Foreseeing from small pieces where a 2-RDM bound needs help: one C–C σ bond and two C–H σ bonds of ethanethiol with its C1–C2 bond stretched to 3.05 Å

Ethanethiol (C₂H₆S, SMILES CCS, with its heavy atoms numbered from the left), with its C1–C2 bond stretched from 1.52 to 3.05 Å. Bond lengths in Å: C1–H4, C1–H5 1.09. We keep 6 electrons in 6 localized RHF/cc-pVDZ orbitals, and freeze the other 28. Filled in the mean field: 1 = σ(C1–H4), 2 = σ(C1–H5), 3 = σ(C1–C2). Empty: 4 = σ*(C1–C2), 5 = σ*(C1–H5), 6 = σ*(C1–H4).

H = Σ h_pq E_pq + ½ Σ (pq|rs)(E_pq E_rs − δ_qr E_ps), where E_pq = a_p†a_q + b_p†b_q, and a and b annihilate up and down electrons. Our bounds are for this finite model, defined by these rounded integrals, with h_pq = h_qp, (pq|rs) = (qp|rs) = (rs|pq) and all others zero. Repulsion integrals under 12 were replaced by their mean field. All energies are in millihartree.
h11 = −2765, h22 = −2763, h33 = −1866, h44 = −1859, h55 = −1885, h66 = −1883, h12 = −160, h13 = −33, h14 = −30, h15 = −62, h16 = −267, h23 = −33, h24 = −30, h25 = −267, h26 = −62, h34 = −487, h35 = −13, h36 = −37, h45 = 10, h46 = 8, h56 = −12
(11|11) = 700, (11|22) = 407, (11|33) = 299, (11|44) = 335, (11|55) = 413, (11|66) = 633, (22|22) = 700, (22|33) = 299, (22|44) = 334, (22|55) = 633, (22|66) = 412, (33|33) = 390, (33|44) = 392, (33|55) = 294, (33|66) = 294, (44|44) = 423, (44|55) = 330, (44|66) = 331, (55|55) = 627, (55|66) = 415, (66|66) = 627
(12|12) = 16, (13|13) = 16, (14|14) = 21, (15|15) = 20, (16|16) = 151, (23|23) = 16, (24|24) = 21, (25|25) = 151, (26|26) = 20, (34|34) = 161, (35|35) = 12, (36|36) = 12, (45|45) = 17, (46|46) = 17, (56|56) = 20
(11|12) = 19, (11|25) = 92, (11|26) = 31, (11|34) = 134, (11|35) = −12, (11|36) = 26, (11|45) = −26, (22|12) = 19, (22|15) = 31, (22|16) = 91, (22|34) = 134, (22|35) = 26, (22|46) = −26, (33|13) = 16, (33|14) = 15, (33|16) = 49, (33|23) = 16, (33|24) = 15, (33|25) = 49, (33|34) = −14, (44|13) = 13, (44|14) = 13, (44|16) = 69, (44|23) = 13, (44|24) = 13, (44|25) = 69, (55|12) = 12, (55|15) = 23, (55|16) = 95, (55|34) = 132, (55|35) = 21, (55|46) = −21, (66|12) = 12, (66|25) = 95, (66|26) = 23, (66|34) = 132, (66|36) = 22, (66|45) = −21
(12|15) = 15, (12|26) = 14, (12|56) = 13, (13|14) = 17, (13|16) = 15, (14|46) = 15, (15|26) = 13, (15|56) = 17, (16|25) = 40, (16|34) = 41, (23|24) = 17, (23|25) = 15, (24|45) = 15, (25|34) = 42, (26|56) = 17, (35|45) = 13, (36|46) = 12

We want to raise a lower bound on the energy E of the lowest singlet. In a large molecule, trying every condition would be too slow. Can small pieces of it, as in the method of increments, tell us which to add? The variational 2-RDM (two-electron reduced density matrix) lower bound, or bootstrap, is a semidefinite program. Its unknowns are the one- and two-body moments (expectation values), and it minimizes ⟨H⟩ under conditions that the true state meets. The moments that it finds, the minimizer, need not be those of any state. They can be taken real, and averaged over spin rotations. We start with the sum rules ⟨N⟩ = 6, ⟨E_pq N⟩ = 6⟨E_pq⟩ and ⟨S²⟩ = 0, and with ⟨O†O⟩ ≥ 0 for every O that removes two electrons (the P condition), adds two (Q) or moves one (G). At each step we try several further conditions, and keep the cheapest that gains at least two thirds as much as the best.

For orbital 1, say, α1 = a1†a1, β1 = b1†b1, α1′ = 1 − α1, n1 = E11, m1 = 2 − n1, S1 is its spin, and z1, s1 and d1 project on zero, single and double occupation. A configuration lists the number of electrons in each orbital. The upper bound comes from a trial state, here the lowest singlet eigenvector, at −9175.896. Its main configurations, with their weights rounded down, are 222000 83.2%, 220200 14.6%, 202020 0.63%, 022002 0.63%, 200220 0.12%, 020202 0.12%. Numbers are computed in floating point unless they are called proved. Proved bounds are rounded outwards. Unproved energies and gains can be off by 1 in their last digit, as we round them so that they add up. Working uses the printed numbers, an expectation value given without working uses the unrounded moments, and a 0 may be a small number rounded.

We group each empty orbital with the filled one with which it has the largest exchange integral (pq|pq), which gives {1,6}, {2,5} and {3,4}. A piece is a few of these groups, with the other orbitals frozen at their mean-field occupations. P, Q and G are exact for two electrons or two holes, so the error starts with pairs of groups. We compare them with the lowest singlet of each such piece that has two to four empty orbitals.
piece | filled orbitals | largest integral that excites both | gap
{1,2,5,6} | σ(C1–H4) and σ(C1–H5) | (16|25) = 40 | 1.032
{1,3,4,6} | σ(C1–H4) and σ(C1–C2) | (16|34) = 41 | 0.582
{2,3,4,5} | σ(C1–H5) and σ(C1–C2) | (25|34) = 42 | 0.593
If these errors simply added, the whole bound's would be 2.207.

Step 1. P, Q and G give −9178.761, which leaves a gap of 2.865. We show a few of the moments, rounded, in units of 10⁻⁴. We mostly pick ones that differ a lot from the trial state's, or that a test below depends on.
moment | meaning | trial state | minimizer
z1 | σ(C1–H4) empty | 78 | 93
z2 | σ(C1–H5) empty | 78 | 92
m3n5 | holes in σ(C1–C2) times electrons in σ*(C1–H5) | 79 | 182
n5n6 | electrons in σ*(C1–H5) times electrons in σ*(C1–H4) | 15 | 105
S1·S2 | spin correlation of σ(C1–H4) and σ(C1–H5) | −7 | −10
S2·S6 | spin correlation of σ(C1–H5) and σ*(C1–H4) | 3 | 11
E61² | a pair from σ(C1–H4) to σ*(C1–H4) | −1734 | −1831
Against the trial state, the minimizer changes the terms of H that move no electrons by +3.49. Among the others, it saves most on moving a pair from σ(C1–H4) to σ*(C1–H4) (−1.47), then two electrons from σ(C1–H5) and σ(C1–C2) to σ*(C1–C2) and σ*(C1–H5) (−1.26), then a pair from σ(C1–H5) to σ*(C1–H5) (−1.20).

To find the numbered tests, we scan thousands of simple inequalities at the minimizer, and pick a few that it breaks, favouring short ones with a large estimated gain.

(1) W = S2·S5 − 2 S2·S6 vanishes unless σ(C1–H5) has an unpaired electron. If only orbital 5 has one too, W ≥ −¾, and if only 6 has, W ≥ −½. If both have, W is −¼ in the quartet and ¼ ± ½√7 in the doublets. So, rounding down, W ≥ −(9/8) s2.
⟨(9/8) s2 + S2·S5 − 2 S2·S6⟩ = (9/8)(17) + (−12) − 2(11) ≈ −14.9, which is impossible. The trial state gives 7.8.

(2) The spin of σ(C1–H4) can't pair fully with σ(C1–H5) and σ*(C1–H4) at once. They have spin j ≤ 1, and its product with a spin ½ is at least −(j + 1)/2. So S1·(S2 + S6) ≥ −s1.
⟨s1 + S1·S2 + S1·S6⟩ = 17 + (−10) + (−12) = −5, which is impossible. The trial state gives 3.

Erdahl's T1 condition is ⟨O†O + OO†⟩ ≥ 0 for any sum O of products of three annihilators. The three-body terms cancel. T2 is like T1, but for products of a creator followed by two annihilators. Braces limit O to some orbitals. Doublet or quartet limits O to that spin. We can ask that a few orbitals have a positive reduced density matrix, with only the electron numbers and spins that the other orbitals can complete. Its higher moments are new unknowns, shared with any other condition on those orbitals.
A condition's cost is its number of Lagrange multipliers: one for an equation or inequality, and r(r + 1)/2 for each spin block with r rows, which makes 2034 for P, Q and G. Its gain is the rise in the bound when we add it and solve again. Its gain in its piece is defined in the same way, for the piece made of its own orbitals, with the conditions kept so far that lie there.
condition | cost | gain in its piece | gain
T1 on {1,2,5,6} | 220 | 0.997 | 0.440
T1 on {1,3,4,6} | 220 | 0.526 | 0.308
T1 on {2,3,4,5} | 220 | 0.534 | 0.335
quartet T2 on {2,3,4,5} | 300 | 0.534 | 0.324
density matrix of {1,2,5,6} | 860 | 1.032 | 1.345
density matrix of {1,3,4,6} | 860 | 0.582 | 0.424
We keep the density matrix of {1,2,5,6}, and the gap falls to 1.520.

Step 2.
moment | meaning | trial state | minimizer
m1n6 | holes in σ(C1–H4) times electrons in σ*(C1–H4) | 326 | 350
m3n5 | holes in σ(C1–C2) times electrons in σ*(C1–H5) | 79 | 203
n4n5 | electrons in σ*(C1–C2) times electrons in σ*(C1–H5) | 72 | 195
E41E13 | electrons from σ(C1–H4) to σ*(C1–C2) and from σ(C1–C2) to σ(C1–H4) | 0 | −26
E42E53 | electrons from σ(C1–H5) to σ*(C1–C2) and from σ(C1–C2) to σ*(C1–H5) | 288 | 454

The negative eigenvalues of the whole T1 matrix, over spin orbitals, add up to −640 in those units, with most weight on products of the orbitals 146 (9%), 235 (9%), 234 (8%) and 245 (7%). Those of T2 add up to −3087, led by 4†34 (4%), 3†34 (4%), 4†25 (4%) and 3†16 (4%).

(3) This tests the amplitude for moving an electron from σ(C1–C2) to σ*(C1–C2) with the T1 operators u = a1b3a6, v = a1a6b6 and w = b1a4a6, writing (u,v) for ⟨u†v + vu†⟩.
(u,u) = ⟨α1β3α6 + α1′β3′α6′⟩ = ⟨½ n6 + ¼ m1m3 − ¼ m1n6 − ¼ m3n6 − ⅓ S1·S3 + ⅓ S1·S6 − ⅓ S3·S6⟩ = ½(197) + ¼(124) − ¼(350) − ¼(131) − ⅓(−1) + ⅓(−12) − ⅓(0) ≈ 5.6
(v,v) = ⟨α1α6β6 + α1′α6′β6′⟩ = ⟨½ m1 + d6 − ½ m1n6⟩ = ½(192) + 83 − ½(350) = 4
(w,w) = ⟨β1α4α6 + β1′α4′α6′⟩ = ⟨½ m1 − ¼ m1n4 − ¼ m1n6 + ¼ n4n6 − ⅓ S1·S4 − ⅓ S1·S6 + ⅓ S4·S6⟩ = ½(192) − ¼(130) − ¼(350) + ¼(124) − ⅓(0) − ⅓(−12) + ⅓(−6) = 9
(u,v) = ⟨b6†b3α1′ − b6†b3α6⟩ = ⟨−½ E63n6 + ⅓ E63m1 − ⅙ E61E13⟩ = −½(−1) + ⅓(16) − ⅙(−3) ≈ 6.3
(u,w) = ⟨−a4†b1†b3a1⟩ = ⟨⅙ E43m1 − ⅓ E41E13⟩ = ⅙(5) − ⅓(−26) = 9.5
(v,w) = ⟨a1†b6†b1a4⟩ = ⟨−⅙ E64m1 + ⅓ E61E14⟩ = −⅙(19) + ⅓(2) = −2.5
For O = u − v − w, (O,O) = 5.6 + 4 + 9 − 2(6.3) − 2(9.5) + 2(−2.5) = −18, which is impossible. The trial state gives 15.5.

T2′ extends T2 by letting each of its two squares add its own single annihilators, on any of the same orbitals, to O.
condition | cost | gain in its piece | gain
T1 on {1,2,5,6} | 220 | 0.000 | 0.000
T1 on {1,3,4,6} | 220 | 0.526 | 0.228
quartet T2 on {1,2,5,6} | 300 | 0.000 | 0.000
quartet T2 on {2,3,4,5} | 300 | 0.534 | 0.262
density matrix of {1,3,4,6} | 860 | 0.582 | 0.365
density matrix of {2,3,4,5} | 860 | 0.593 | 0.403
T2′ on {1,2,5,6} | 2928 | 0.000 | 0.000
The last addition has cut the gain of T1 on {1,2,5,6} from 0.440 to 0.000. We keep the density matrix of {2,3,4,5}, and the gap falls to 1.117.

Step 3.
moment | meaning | trial state | minimizer
m1m3 | holes in σ(C1–H4) times holes in σ(C1–C2) | 64 | 134
m1n4 | holes in σ(C1–H4) times electrons in σ*(C1–C2) | 69 | 141
m3n6 | holes in σ(C1–C2) times electrons in σ*(C1–H4) | 80 | 147
E41² | a pair from σ(C1–H4) to σ*(C1–C2) | −159 | −381
E41E63 | electrons from σ(C1–H4) to σ*(C1–C2) and from σ(C1–C2) to σ*(C1–H4) | 281 | 469

(4) This tests the amplitude for moving an electron from σ(C1–C2) to σ*(C1–H4) with the T1 operators u = a1b3a6, v = b1a3a4 and w = b1a4a6.
(u,u) = ⟨α1β3α6 + α1′β3′α6′⟩ = ⟨½ n6 + ¼ m1m3 − ¼ m1n6 − ¼ m3n6 − ⅓ S1·S3 + ⅓ S1·S6 − ⅓ S3·S6⟩ = 4
(v,v) = ⟨β1α3α4 + β1′α3′α4′⟩ = ⟨½ n4 + ¼ m1m3 − ¼ m1n4 − ¼ m3n4 − ⅓ S1·S3 − ⅓ S1·S4 + ⅓ S3·S4⟩ = 2
(w,w) = ⟨β1α4α6 + β1′α4′α6′⟩ = ⟨½ m1 − ¼ m1n4 − ¼ m1n6 + ¼ n4n6 − ⅓ S1·S4 − ⅓ S1·S6 + ⅓ S4·S6⟩ = 12
(u,v) = 0
(u,w) = ⟨−a4†b1†b3a1⟩ = ⟨⅙ E43m1 − ⅓ E41E13⟩ = 9
(v,w) = ⟨a6†a3β1′ − a6†a3α4⟩ = ⟨⅓ E63m1 − ⅙ E63n4 − ⅙ E61E13 + ⅙ E43E64⟩ = 10
For O = u + v − w, (O,O) = 4 + 2 + 12 + 2(0) − 2(9) − 2(10) = −20, which is impossible. The trial state gives 13.2.

condition | cost | gain in its piece | gain
T1 on {1,2,5,6} | 220 | 0.000 | 0.000
T1 on {2,3,4,5} | 220 | 0.000 | 0.000
quartet T2 on {1,3,4,6} | 300 | 0.526 | 0.267
quartet T2 on {2,3,4,5} | 300 | 0.000 | 0.000
density matrix of {1,3,4,6} | 860 | 0.582 | 0.464
T2′ on {1,2,5,6} | 2928 | 0.000 | 0.000
T2′ on {1,3,4,6} | 2928 | 0.582 | 0.358
The last addition has raised the gain of the density matrix of {1,3,4,6} from 0.365 to 0.464. We keep the density matrix of {1,3,4,6}, and the gap falls to 0.653.

In one more step we solve with 6 conditions, but find none that narrows the gap, so we stop.

At three of the three steps, a condition with the largest gain in its piece also gained most in the whole. But at one of those steps it shared that largest gain with one that did worse in the whole. These three additions cost 2580. Leaving out each addition in turn would lose 1.299, 0.502 and 0.464. For comparison, P, Q and G would leave 0.625 with all of T1 at a cost of 2695, or 0.059 with all of T2′ at a cost of 30201.

For the conditions that we kept, the Lagrange multipliers write H as a constant plus terms with nonnegative expectation values (a sum-of-squares certificate, too long to print). Rounding them and the trial state, checking in exact arithmetic and rounding the result outwards proves −9176.550 ≤ E ≤ −9175.896.
Evaluating the certificate in the trial state shows where the remaining gap is, rounded so as to add up: 0.045 in P, 0.027 in Q, 0.198 in G, 0.066 in the density matrix of {1,2,5,6}, 0.164 in the density matrix of {2,3,4,5} and 0.153 in the density matrix of {1,3,4,6}.